A lower bound from an effective Hamiltonian: 6 electrons in 6 orbitals of MnO(NO) with its Mn–O2 bond stretched to 1.85 Å

MnO(NO), linear at the metal, with its Mn–O2 bond stretched from 1.61 to 1.85 Å. It lies along z. Bond lengths in Å: Mn–N 1.70. We keep 6 electrons in 6 localized ROHF/def2-SVP orbitals of the quintet, and freeze the other 42. Filled in the mean field: 1 = π(Mn–O2). Half filled: 2 = dπ(Mn), 3 = dxy(Mn), 4 = dx²−y²(Mn), 5 = dz²(Mn). Empty: 6 = π*(O2–Mn–N).
H = Σ h_pq E_pq + ½ Σ (pq|rs) (E_pq E_rs − δ_qr E_ps), where E_pq = a†_p↑ a_q↑ + a†_p↓ a_q↓. It is defined by these rounded integrals, in millihartree, with h_pq = h_qp and (pq|rs) = (qp|rs) = (rs|pq). Any others are small, and are set to zero.
h11 = −2598, h22 = −3818, h33 = −3903, h44 = −3903, h55 = −3655, h66 = −2878, h16 = 779, h35 = −3
(11|11) = 499, (11|22) = 441, (11|33) = 442, (11|44) = 441, (11|55) = 432, (11|66) = 462, (22|22) = 841, (22|33) = 796, (22|44) = 797, (22|55) = 761, (22|66) = 561, (33|33) = 889, (33|44) = 850, (33|55) = 754, (33|66) = 567, (44|44) = 889, (44|55) = 754, (44|66) = 567, (55|55) = 767, (55|66) = 547, (66|66) = 516
(12|12) = 10, (13|13) = 11, (14|14) = 11, (15|15) = 8, (16|16) = 184, (23|23) = 35, (24|24) = 34, (25|25) = 21, (26|26) = 19, (34|34) = 19, (35|35) = 36, (36|36) = 18, (45|45) = 36, (46|46) = 19, (56|56) = 13
(11|16) = 38, (11|35) = −8, (22|16) = −204, (22|35) = 14, (33|16) = −220, (44|16) = −219, (55|16) = −200, (66|16) = −67, (66|35) = −11
(12|26) = −13, (12|45) = −9, (13|24) = 8, (13|36) = −13, (13|56) = −3, (14|23) = −9, (14|25) = 4, (14|46) = −14, (15|24) = 4, (15|36) = −3, (15|56) = −9, (16|35) = 7, (23|25) = −7, (23|46) = 12, (24|36) = −11, (24|56) = −7, (25|46) = −5, (26|45) = 12, (36|56) = 5

The aim is a lower bound on the lowest quintet level of one symmetry from a small matrix. The search is for the few configurations that have to be treated exactly. The exact low levels and their states were computed first, by diagonalization. No proof relies on them, but they were used to pose the problem, and help to choose the symmetry, where to start, which bounds to try or keep and when to stop. A ket such as |uuuudu⟩ is the normalized, spin-adapted configuration with those occupations n1, n2, …, where u and d are single electrons that raise and lower the running spin by ½ (Condon–Shortley phases, creators in orbital order). Numbers are shown rounded, so 0.00 need not be exactly zero, and bounds are rounded outwards. Any number whose inputs aren't all shown comes from unrounded values, and a list of the lowest or largest may stop within a tie.

Setting up
Every term of H conserves the parity of n2 + n4 and of n2 + n3 + n5. E₁ ≤ E₂ ≤ … are the levels of H on the 9 quintet configurations of 6 electrons with n2 + n4 even and n2 + n3 + n5 odd.
Measure energies from ⟨2uuuu0|H|2uuuu0⟩ = −11973. The mean field of |2uuuu0⟩, F_pq = h_pq + Σ_r n_r [(pq|rr) − ½(pr|rq)], has F11 = −363, F22 = −216.5, F33 = −230.5, F44 = −231, F55 = −193 and F66 = 69.5, with the rest at most 1.5 in size.
The lowest diagonal energies:
  |2uuuu0⟩ at 0, |uuuudu⟩ at 65, |uuuduu⟩ at 66, |uu2u0u⟩ at 78, |uuduuu⟩ at 80

Round 1
Gershgorin's theorem, with positive weights w, comes from a square (w_g c_f ± w_f c_g)² in the amplitudes of each two coupled configurations. Outside a chosen model space, it puts H above the diagonal matrix G_f = H_ff − R_f/w_f, with R_f = Σ |H_fg| w_g over the others outside. If the model space has m configurations, then by min-max level m + 1 is at least the lowest row G_f.
Take |2uuuu0⟩ as the model space. To reach a target t, start at w = 1 and keep raising each weight to the first whole number above R_f/(H_ff − t).
Take the target t = 0.6 H_ff − 200, the best for the fold below of ten that were tried, each raised by bisection as far as limited weights allow. Two rows fall short, needing 284/239 = 1.2 for |uduuuu⟩ and 401/288 = 1.4 for |uuuuud⟩. The weights settle at 18 for |uuuuud⟩; 17 for |uduuuu⟩; 13 for |0uuuu2⟩; 12 for |uuduuu⟩; 9 for |uuuduu⟩; 7 for |uuuudu⟩; 2 for |uu2u0u⟩ and |uu0u2u⟩. For example:
  |uuuuud⟩: 220 − (128·17 to |uduuuu⟩ + 90·13 to |0uuuu2⟩ + 1707 to 5 others)/18 = −61
Let i and j run over a model space, and on the span of the other configurations let H be at least a diagonal matrix with entries b_f > e. Completing the square in their amplitudes folds them into the effective Hamiltonian M_ij = H_ij − Σ_f H_if H_fj/(b_f − e) (Löwdin's partitioning). As H − e has no more negative eigenvalues than M − e, and M falls as e rises, level k is at least the lesser of e and M's k-th eigenvalue.
Fold into |2uuuu0⟩, with b_f = 0.6 H_ff − 200 and e = −185. This e is a round value near the best one, which was found numerically. The largest terms:
  |uuuuud⟩: coupling −28; H_ff = 220, b_f − e = 117
  |uuduuu⟩: coupling 15; H_ff = 80, b_f − e = 33
  |uduuuu⟩: coupling 25; H_ff = 97.5, b_f − e = 43.5
  |0uuuu2⟩: coupling 184; H_ff = 400, b_f − e = 225
Then:
  M11 = 0 − 184²/225 − 25²/43.5 − 28²/117 − … = −185.2
So E₁ ≥ −185.2.
A configuration with the coupling v to M's eigenvector costs the bound v²/(b_f − e), against a second-order estimate of v²/(H_ff − e). Moving it into the model space should save about the difference, but moving in a low configuration may instead raise every b_f.
Candidates:
  |uuuuud⟩: H_ff = 220, v = −28.5, cost 6.9, estimate 2.0
  |uduuuu⟩: H_ff = 97.5, v = 25.5, cost 15, estimate 2.3
  |0uuuu2⟩: H_ff = 400, v = 184, cost 150, estimate 58
Moving in each one, with a new scan of the targets for each:
  |uuuuud⟩, with t = 0.7 H_ff − 90: E₁ ≥ −129.4
  |uduuuu⟩, with t = 0.9 H_ff − 170: E₁ ≥ −164.7
  |0uuuu2⟩, with t = −70: E₁ ≥ −154.9

Round 2
Take |2uuuu0⟩ and |uuuuud⟩ as the model space.
Take the target t = 0.7 H_ff − 90. Two rows fall short, needing 156/119 = 1.3 for |uduuuu⟩ and 237/210 = 1.1 for |0uuuu2⟩. The weights settle at 35 for |uduuuu⟩; 31 for |0uuuu2⟩; 26 for |uuduuu⟩; 21 for |uuuduu⟩; 16 for |uuuudu⟩; 8 for |uu2u0u⟩; 7 for |uu0u2u⟩. For example:
  |uduuuu⟩: 97.5 − (102·31 to |0uuuu2⟩ + 16.5·26 to |uuduuu⟩ + 584 to 4 others)/35 = −22
Fold into |2uuuu0⟩ and |uuuuud⟩, with b_f = 0.7 H_ff − 90 and e = −129.4. The largest terms:
  |uuuudu⟩: couplings 4.2, 46; H_ff = 65, b_f − e = 85
  |uuuduu⟩: couplings 11, 52; H_ff = 66, b_f − e = 86
  |uuduuu⟩: couplings 15, 75; H_ff = 80, b_f − e = 95
  |uduuuu⟩: couplings 25, 128; H_ff = 97.5, b_f − e = 108
  |0uuuu2⟩: couplings 184, −90; H_ff = 400, b_f − e = 319
Then:
  M11 = 0 − 184²/319 − 25²/108 − 15²/95 − … = −116.1
  M22 = 219.6 − 128²/108 − 75²/95 − 52²/86 − … = −72.9
  M12 = −28.5 + 184·90/319 − 25·128/108 − 15·75/95 + … = −27.3
M's lower triangle:
  |2uuuu0⟩: −116.1
  |uuuuud⟩: −27.3, −72.9
Its eigenvalues are −129.3 and −59.7. So E₁ ≥ −129.4.
The eigenvector for E₁ is (0.90, 0.44). Candidates:
  |uuduuu⟩: H_ff = 80, v = 46, cost 22, estimate 10
  |uduuuu⟩: H_ff = 97.5, v = 78.5, cost 57, estimate 27
  |0uuuu2⟩: H_ff = 400, v = 127, cost 50, estimate 30
Moving in each one, with a new scan of the targets for each, but keeping equal weights where they do nearly as well:
  |uuduuu⟩, with t = 0.8 H_ff − 90: E₁ ≥ −120.4
  |uduuuu⟩, with t = 0.9 H_ff − 80: E₁ ≥ −119.7
  |0uuuu2⟩, with equal weights: E₁ ≥ −133.2

Round 3
Take |2uuuu0⟩, |uuuuud⟩ and |uduuuu⟩ as the model space.
Take the target t = 0.9 H_ff − 80. Two rows fall short, needing 93/88 = 1.1 for |uuduuu⟩ and 136/120 = 1.1 for |0uuuu2⟩. The weights settle at 4 for |uuduuu⟩ and |0uuuu2⟩; 3 for |uuuduu⟩; 2 for |uuuudu⟩, |uu2u0u⟩ and |uu0u2u⟩. For example:
  |uuduuu⟩: 80 − (58.8·4 to |0uuuu2⟩ + 18·3 to |uuuduu⟩ + 32 to 3 others)/4 = −0.3
Fold into |2uuuu0⟩, |uuuuud⟩ and |uduuuu⟩, with b_f = 0.9 H_ff − 80 and e = −119.7. The largest terms:
  |uu2u0u⟩: couplings −3, 5.5, −4.9; H_ff = 78, b_f − e = 110
  |uuuudu⟩: couplings 4.2, 46, 16; H_ff = 65, b_f − e = 98
  |uuuduu⟩: couplings 11, 52, 12; H_ff = 66, b_f − e = 99
  |uuduuu⟩: couplings 15, 75, 16; H_ff = 80, b_f − e = 112
  |0uuuu2⟩: couplings 184, −90, −102; H_ff = 400, b_f − e = 400
Then:
  M11 = 0 − 184²/400 − 15²/112 − 11²/99 − … = −88.2
  M22 = 219.6 − 75²/112 − 52²/99 − 46²/98 − … = 100.2
  M33 = 97.5 − 102²/400 − 16²/98 − 16²/112 − … = 64.7
  M23 = 127.8 − 90·102/400 − 75·16/112 − 46·16/98 + … = 80.5
  M13 = 25.5 + 184·102/400 − 15·16/112 − 11·12/99 + … = 67.9
M's lower triangle:
  |2uuuu0⟩: −88.2
  |uuuuud⟩: −4.6, 100.2
  |uduuuu⟩: 67.9, 80.5, 64.7
Its eigenvalues are −119.6, 25.1 and 171.2. So E₁ ≥ −119.7.

A trial state for E₁
Let ψ be the normalized lowest state in a trial space of selected configurations, with the mean μ (an upper bound), the residual r = (H − μ)ψ and the variance σ² = |r|². Select |2uuuu0⟩, |uuuuud⟩ and |uduuuu⟩. Then μ = −29.4 and σ² = 28500. Here ψ = 0.78|2uuuu0⟩ − 0.51|uduuuu⟩ + 0.35|uuuuud⟩.
The largest |r| are 165 on |0uuuu2⟩, 29 on |uuduuu⟩ and 21 on |uuuduu⟩. Add all above 100, which takes the trial space from three to four configurations. Then μ = −96.57 and σ² = 2280.

Result
So E₁ lies in [−119.7, −96.5], a window of 23.2. Diagonalization gives E₁ = −110.32 and E₂ = 24 (computed).

A second case: 6 electrons in 6 orbitals of MnO(NO) with its Mn–O2 bond stretched to 2.10 Å

MnO(NO), linear at the metal, with its Mn–O2 bond stretched from 1.61 to 2.10 Å. It lies along z. We keep 6 electrons in 6 atom-centred combinations of ROHF/def2-SVP orbitals of the quintet, and freeze the other 42. They are 1 = dπ(Mn), 2 = p(O2), 3 = dπ′(Mn), 4 = dxy(Mn), 5 = dx²−y²(Mn), 6 = dz²(Mn).
Now H has these integrals:
h11 = −3673, h22 = −1709, h33 = −3912, h44 = −3969, h55 = −3974, h66 = −3771, h12 = −38, h46 = 31, h56 = −2
(11|11) = 742, (11|22) = 262, (11|33) = 730, (11|44) = 739, (11|55) = 743, (11|66) = 724, (22|22) = 624, (22|33) = 256, (22|44) = 249, (22|55) = 249, (22|66) = 253, (33|33) = 844, (33|44) = 796, (33|55) = 794, (33|66) = 766, (44|44) = 875, (44|55) = 838, (44|66) = 756, (55|55) = 877, (55|66) = 758, (66|66) = 784
(12|12) = 6, (13|13) = 29, (14|14) = 31, (15|15) = 30, (16|16) = 18, (34|34) = 32, (35|35) = 33, (36|36) = 24, (45|45) = 19, (46|46) = 37, (56|56) = 36
(11|12) = −6, (11|46) = −21, (22|12) = 2, (33|12) = −8, (33|46) = 10, (44|12) = −6, (44|46) = −8, (55|12) = −6, (55|46) = −12, (66|12) = −7, (66|46) = −9
(13|45) = −2, (13|56) = −16, (14|16) = 5, (14|35) = 15, (15|34) = −14, (15|36) = 9, (16|35) = 6, (34|36) = −9, (45|56) = 2

The aim is a lower bound on the lowest quintet level of one symmetry from a small matrix. The search is for the few configurations that have to be treated exactly. Again the exact levels and states were used to pose the problem, and help to choose the symmetry, where to start, which bounds to try or keep and when to stop.

Setting up
Every term of H conserves the parity of n4 + n5 + n6. E₁ ≤ E₂ ≤ … are the levels of H on the 17 quintet configurations of 6 electrons with n4 + n5 + n6 odd.
Measure energies from ⟨uduuuu|H|uduuuu⟩ = −12324. The mean field of |uduuuu⟩ has F11 = −161, F22 = −131, F33 = −207, F44 = −213, F55 = −212.5, F66 = −179.5 and F12 = −67, with the rest at most 2 in size.
The lowest diagonal energies:
  |uduuuu⟩ at 0
  ⟨uuduuu|H|uuduuu⟩ = −2(12|12) + (13|13) − ⅓(14|14) − ⅓(15|15) − ⅓(16|16) + ⅔(34|34) + ⅔(35|35) + ⅔(36|36) = −2·6 + 29 − ⅓·31 − ⅓·30 − ⅓·18 + ⅔·32 + ⅔·33 + ⅔·24 = 50
  ⟨0u2uuu|H|0u2uuu⟩ = F33 − F11 + ½(11|11) + ½(33|33) − (11|33) − 1.5(12|12) + ½(13|13) + ½(34|34) + ½(35|35) + ½(36|36) = −207 + 161 + ½·742 + ½·844 − 730 − 1.5·6 + ½·29 + ½·32 + ½·33 + ½·24 = 67 (dπ(Mn) → dπ′(Mn))
  ⟨uuuduu|H|uuuduu⟩ = −2(12|12) − ½(13|13) + (5/6)(14|14) − (5/12)(15|15) − (5/12)(16|16) + (4/3)(34|34) + (1/12)(35|35) + (1/12)(36|36) + ¾(45|45) + ¾(46|46) = −2·6 − ½·29 + (5/6)·31 − (5/12)·30 − (5/12)·18 + (4/3)·32 + (1/12)·33 + (1/12)·24 + ¾·19 + ¾·37 = 68.75

Round 1
Take |uduuuu⟩ as the model space.
Take the target t = 0, the best for the fold below of ten that were tried, each raised by bisection as far as limited weights allow. Two rows fall short, needing 75/50 = 1.5 for |uuduuu⟩ and 146/67 = 2.2 for |0u2uuu⟩. The weights settle at 4 for |0u2uuu⟩; 3 for |uuduuu⟩; 2 for |uuuduu⟩, |uuuudu⟩, |uuuuud⟩, |uuu20u⟩, |uuuu20⟩, |uuu02u⟩ and |2u0uuu⟩; 1 elsewhere. For example:
  |0u2uuu⟩: 67 − (73 to |u02uuu⟩ + 29·2 to |2u0uuu⟩ + 79 to 4 others)/4 = 14.5
Solving numerically puts the best energy e for the fold below near −84.7. For comparison, first take e = 0.
Fold into |uduuuu⟩, with b_f = G_f and e = 0. The largest terms:
  |20uuuu⟩: coupling −100; H_ff = 385, b_f − e = 379
  |uuuudu⟩: coupling 27; H_ff = 69, b_f − e = 17
  |uuuduu⟩: coupling 35; H_ff = 69, b_f − e = 7.0
  |uuduuu⟩: coupling 48; H_ff = 50, b_f − e = 6.5
Then:
  M11 = 0 − 48²/6.5 − 35²/7.0 − 27²/17 − … = −638.92
So E₁ ≥ −639.0. As e falls from 0, M rises at the rate Σ H_1f²/(b_f − e)² = 85 at first, so the two meet below −639/86.0 = −7, rounded up.
Fold into |uduuuu⟩, with b_f = G_f and e = −84.7. The largest terms:
  |20uuuu⟩: coupling −100; H_ff = 385, b_f − e = 464
  |uuuduu⟩: coupling 35; H_ff = 69, b_f − e = 92
  |uuduuu⟩: coupling 48; H_ff = 50, b_f − e = 91
  |02uuuu⟩: coupling −89; H_ff = 445, b_f − e = 524
Then:
  M11 = 0 − 48²/91 − 100²/464 − 89²/524 − … = −84.73
So E₁ ≥ −84.73.
Candidates:
  |uuuudu⟩: H_ff = 69, v = 26.6, cost 6.9, estimate 4.6
  |uuuduu⟩: H_ff = 69, v = 35, cost 13, estimate 8.0
  |uuduuu⟩: H_ff = 50, v = 48, cost 25, estimate 17
Moving in each pair, with a new scan of the targets for each, but keeping equal weights where they do nearly as well:
  |uuuudu⟩ and |uuuduu⟩, with equal weights: E₁ ≥ −86.75
  |uuuudu⟩ and |uuduuu⟩, with equal weights: E₁ ≥ −83.04
  |uuuduu⟩ and |uuduuu⟩, with equal weights: E₁ ≥ −82.75

Round 2
Take |uduuuu⟩, |uuuduu⟩ and |uuduuu⟩ as the model space. Equal weights give:
  |0u2uuu⟩: 67 − (73 to |u02uuu⟩ + 29 to |2u0uuu⟩ + 15 to |uuu02u⟩ + 29 to 3 others) = −79
  |uuuudu⟩: 69 − (16 to |uuuuud⟩ + 2.5 to |uuu0u2⟩ + 2.2 to |uuu2u0⟩ + 3.6 to 2 others) = 45
  |2u0uuu⟩: 159 − (61 to |u20uuu⟩ + 29 to |0u2uuu⟩ + 15 to |uuu20u⟩ + 29 to 3 others) = 25
The other 11 rows are at least 31. So E₄ ≥ −79.
Fold into |uduuuu⟩, |uuuduu⟩ and |uuduuu⟩, with b_f = G_f and e = −82.75. The largest terms:
  |20uuuu⟩: couplings −100, 0, 0; H_ff = 385, b_f − e = 462
  |uuu2u0⟩: couplings −3.5, 2.9, −9.4; H_ff = 91, b_f − e = 133
  |uuuuud⟩: couplings 14, −22, −13; H_ff = 72, b_f − e = 133
  |uuuudu⟩: couplings 27, −2.5, −19; H_ff = 69, b_f − e = 128
  |02uuuu⟩: couplings −89, 0, 0; H_ff = 445, b_f − e = 522
Then:
  M11 = 0 − 100²/462 − 89²/522 − 27²/128 − … = −44.18
  M22 = 68.75 − 21.8²/133 − 2.9²/133 − 2.5²/128 − … = 65.05
  M33 = 50 − 19²/128 − 13²/133 − 9.4²/133 − … = 44.66
  M13 = 47.92 + 27·19/128 + 14·13/133 − 3.5·9.4/133 + … = 52.89
  M12 = 35.11 + 14·22/133 + 27·2.5/128 + 3.5·2.9/133 + … = 38.03
M's lower triangle:
  |uduuuu⟩: −44.18
  |uuuduu⟩: 38.03, 65.05
  |uuduuu⟩: 52.89, −25.607, 44.665
Its eigenvalues are −82.74, 65.79 and 82.48. So E₁ ≥ −82.75.
The eigenvector for E₁ is (0.86, −0.29, −0.42). Candidates:
  |20uuuu⟩: H_ff = 385, v = −86, cost 16, estimate 16
  |uuu20u⟩: H_ff = 90, v = 0, cost 0, estimate 0
  |uuuuud⟩: H_ff = 72, v = 24, cost 4.3, estimate 3.7
  |uuuudu⟩: H_ff = 69, v = 31.6, cost 7.8, estimate 6.6
  |0u2uuu⟩: H_ff = 67, v = 0, cost 0, estimate 0
Moving in each pair, with a new scan of the targets for each, but keeping equal weights where they do nearly as well:
  |20uuuu⟩ and |uuu20u⟩, with equal weights: E₁ ≥ −82.18
  |20uuuu⟩ and |uuuuud⟩, with equal weights: E₁ ≥ −81.97
  |20uuuu⟩ and |uuuudu⟩, with equal weights: E₁ ≥ −81.73
  |20uuuu⟩ and |0u2uuu⟩, with t = 50: E₁ ≥ −81.79
  |uuu20u⟩ and |uuuuud⟩, with equal weights: E₁ ≥ −82.54
  |uuu20u⟩ and |uuuudu⟩, with equal weights: E₁ ≥ −82.30
  |uuu20u⟩ and |0u2uuu⟩, with t = 50: E₁ ≥ −82.38
  |uuuuud⟩ and |uuuudu⟩, with equal weights: E₁ ≥ −82.14
  |uuuuud⟩ and |0u2uuu⟩, with equal weights: E₁ ≥ −82.54
  |uuuudu⟩ and |0u2uuu⟩, with equal weights: E₁ ≥ −82.30

Round 3
Take |uduuuu⟩, |uuuduu⟩, |uuduuu⟩, |20uuuu⟩ and |uuuudu⟩ as the model space. Equal weights give:
  |0u2uuu⟩: 67 − (73 to |u02uuu⟩ + 29 to |2u0uuu⟩ + 15 to |uuu02u⟩ + 29 to 3 others) = −79
  |uuuuud⟩: 72 − (2.2 to |uuuu20⟩ + 2.2 to |uuuu02⟩ + 1.1 to |uuu0u2⟩) = 66.5
  |2u0uuu⟩: 159 − (61 to |u20uuu⟩ + 29 to |0u2uuu⟩ + 15 to |uuu20u⟩ + 29 to 3 others) = 25
The other nine rows are at least 32. So E₆ ≥ −79.
Fold into |uduuuu⟩, |uuuduu⟩, |uuduuu⟩, |20uuuu⟩ and |uuuudu⟩, with b_f = G_f and e = −81.73. The largest terms:
  |uuu2u0⟩: couplings −3.5, 2.9, −9.4, 0, 2.2; H_ff = 91, b_f − e = 134
  |uuuu20⟩: couplings 0, 0, 0, 0, 1.8; H_ff = 90, b_f − e = 115
  |uuuuud⟩: couplings 14, −22, −13, 0, −16; H_ff = 72, b_f − e = 148
  |uuuu02⟩: couplings 0, 0, 0, 0, 1.8; H_ff = 156, b_f − e = 180
  |uuu0u2⟩: couplings 3.5, −2.0, 9.4, 0, −2.5; H_ff = 158, b_f − e = 200
  |02uuuu⟩: couplings −89, 0, 0, 6, 0; H_ff = 445, b_f − e = 527
Then:
  M11 = 0 − 89²/527 − 14²/148 − 3.5²/134 − … = −16.54
  M22 = 68.75 − 21.8²/148 − 2.9²/134 − 2.0²/200 = 65.46
  M33 = 50 − 13.42²/148.3 − 9.39²/133.7 − 9.39²/200 = 47.685
  M44 = 385 − 6²/527 = 384.93
  M25 = −2.52 − 21.8·15.9/148 − 2.9·2.2/134 − 2.0·2.5/200 = −4.93
M's lower triangle:
  |uduuuu⟩: −16.538
  |uuuduu⟩: 37.274, 65.46
  |uuduuu⟩: 48.767, −25.01, 47.68
  |20uuuu⟩: −99.394, 0.00, 0.00, 384.93
  |uuuudu⟩: 28.163, −4.93, −20.34, 0.00, 67.43
Its eigenvalues are −81.725, 62.34, 71.56, 87.96 and 408.82. So E₁ ≥ −81.73.

A trial state for E₁
Select |uduuuu⟩, |uuuduu⟩, |uuduuu⟩, |20uuuu⟩ and |uuuudu⟩. Then μ = −67.1 and σ² = 5770. Here ψ = 0.81|uduuuu⟩ − 0.42|uuduuu⟩ − 0.29|uuuduu⟩ − 0.22|uuuudu⟩ + 0.18|20uuuu⟩.
The largest |r| are 71 on |02uuuu⟩, 27 on |uuuuud⟩ and 0.40 on |uuuu20⟩. Add all above 50, which takes the trial space from five to six configurations. Then μ = −77.1 and σ² = 668.

Result
So E₁ lies in [−81.73, −77.1], a window of 4.63. Diagonalization gives E₁ = −81.56 and E₂ = 38 (computed).